An electron and a repulsive charge in a hard sphere with a field gradient and an electric field

In atomic units and without spin, H = ½p² + 1/r − 0.2(2z² − x² − y²) + 0.7z in the continuum ball r < 3, with ψ = 0 at its wall. Enclose E, the lowest level with L_z = 2. Levels are counted within that sector.

Bounds are rounded outwards (lower ones and floors down, upper ones up). Gaps come from the printed numbers.

Split off U = −0.2(2z² − x² − y²) + 0.7z, which is at least −3.6 − 2.1 = −5.7 in the ball. The rest separates, and local energies bound its first levels:
level | orbital | at least | with U = −5.7
1 | 3d | 2.382 | −3.318
2 | 4f | 3.214 | −2.486
3 | 5g | 4.197 | −1.503
4 | 4d | 5.267 | −0.433
5 | 6h | 5.324 | −0.376
6 | 7i | 6.588 | 0.888
7 | 5f | 6.644 | 0.944
8 | 8k | 7.987 | 2.287
9 | 6g | 8.189 | 2.489
10 | 5d | 9.203 | 3.503
11 | 9l | 9.519 | 3.819
12 | 7h | 9.891 | 4.191

Try f = r²(3 − r)Y(2, 2), where Y(ℓ, m) are normalized spherical harmonics with Condon–Shortley signs.
  (2z² − x² − y²)Y(2, 2) = r²[−(4/7)Y(2, 2) + (2√3/7)Y(4, 2)], and ⟨r²⟩ = 252/55.
  zY(2, 2) = r[(√7/7)Y(3, 2)], and ⟨r⟩ = 21/10.
With ⟨½p²⟩ = 2 and ⟨1/r⟩ = 1/2, E ≤ 2 + 0.5 + 144/275 ≤ 3.024, and the variance is 2.336. Temple's bound E ≥ ⟨H⟩ − variance/(ρ − ⟨H⟩) needs a floor ρ under level 2 but above ⟨H⟩, and −2.486 is too low.

To raise it, replace U by sU − 5.7(1 − s), so that every level rises with s. A floor ρ for one level then stays valid at larger s. There, each negative root of (H − ρ)v = μ(H − ρ)²v in a basis gives a floor ρ + 1/μ for one of the levels below (Lehmann). With 105 polynomials, and each s chosen beforehand from their Ritz values:
s | floor used | new floors, from level 1 | seconds, given the matrices
0.05 | 4.191 for level 12 | −3.010, −2.201, −1.228, −0.129, −0.107, 1.154, 1.229, 2.551, 2.766, 3.806, 4.080 | 0.005
0.2 | 3.806 for level 10 | −2.106, −1.354, −0.408, 0.698, 0.780, 1.949, 2.082, 3.339, 3.594 | 0.004
0.4 | 3.339 for level 8 | −0.957, −0.227, 0.681, 1.767, 1.977, 3.006, 3.216 | 0.004
0.55 | 3.006 for level 6 | −0.153, 0.625, 1.496, 2.566, 2.862 | 0.004
0.6 | 2.862 for level 5 | 0.103, 0.911, 1.768, 2.833 | 0.004
0.75 | 2.833 for level 4 | 0.834, 1.772, 2.586 | 0.003
0.85 | 2.586 for level 3 | 1.295, 2.345 | 0.003
With ρ = 2.345 as the floor for level 2, the single function f still gives nothing. Four orthogonal functions, each normalized, do better:
function | row of H | row of H² | coefficient
r²(3 − r)Y(2, 2) | 3.024, 0.566, −0.483, 0 | 11.478, 3.547, −3.570, −0.740 | 5
r³(3 − r)Y(3, 2) | 0.566, 3.514, 0.696, −0.654 | 3.547, 18.081, 5.031, −6.124 | −4
r⁴(3 − r)Y(4, 2) | −0.483, 0.696, 4.532, 0.767 | −3.570, 5.031, 32.756, 7.216 | 3
r⁵(3 − r)Y(5, 2) | 0, −0.654, 0.767, 5.879 | −0.740, −6.124, 7.216, 57.515 | −1
That mixture has ⟨H⟩ ≈ 114.823/51 ≈ 2.251, ⟨H²⟩ ≈ 473.953/51 ≈ 9.293 and variance 4.23, so −43 ≤ E ≤ 3.

Lehmann's lower bound is Temple's for the best mixture. Here it and Ritz's upper bound use polynomials in r, x, y and z that vanish at the wall, and Δ ≈ 1.24 is the distance to level 2.
degree | functions | Lehmann from 2.345 | Ritz | gap/Δ | seconds, given the matrices
3 | 1 | no bound | 3.024 | – | 0.002
4 | 3 | no bound | 2.568 | – | 0.003
5 | 6 | −10 | 3 | 10 | 0.003
6 | 10 | 0.5 | 2.1 | 1.3 | 0.003
7 | 15 | 1.51 | 1.99 | 0.39 | 0.003
9 | 28 | 1.905 | 1.953 | 0.039 | 0.003
11 | 45 | 1.9486 | 1.9507 | 0.0017 | 0.004
13 | 66 | 1.950600 | 1.950638 | 3.1e-5 | 0.005
16 | 105 | 1.950637003 | 1.950637037 | 2.7e-8 | 0.007
The first floor, −2.486, is below E itself.

The best function has ⟨2z² − x² − y²⟩ ≈ 2.30 (f has −2.62) and ⟨z⟩ ≈ −1.42 (f has 0), and its largest weights are 0.3655 on Y(3, 2), 0.3290 on Y(2, 2), 0.2095 on Y(4, 2), 0.0734 on Y(5, 2) and 0.0185 on Y(6, 2) (uncertified).

Scaling the applied fields:
factor | steps in s | level 2's floor before | after | lower | upper
0.1 | 1 | 2.644 | 3.212 | 2.42467 | 2.42468
0.3 | 2 | 1.504 | 3.199 | 2.46867 | 2.46869
0.7 | 4 | −0.776 | 3.195 | 2.30675 | 2.30676
1 | 7 | −2.486 | 2.345 | 1.95063 | 1.95064
At factor 1.3 no bound was found.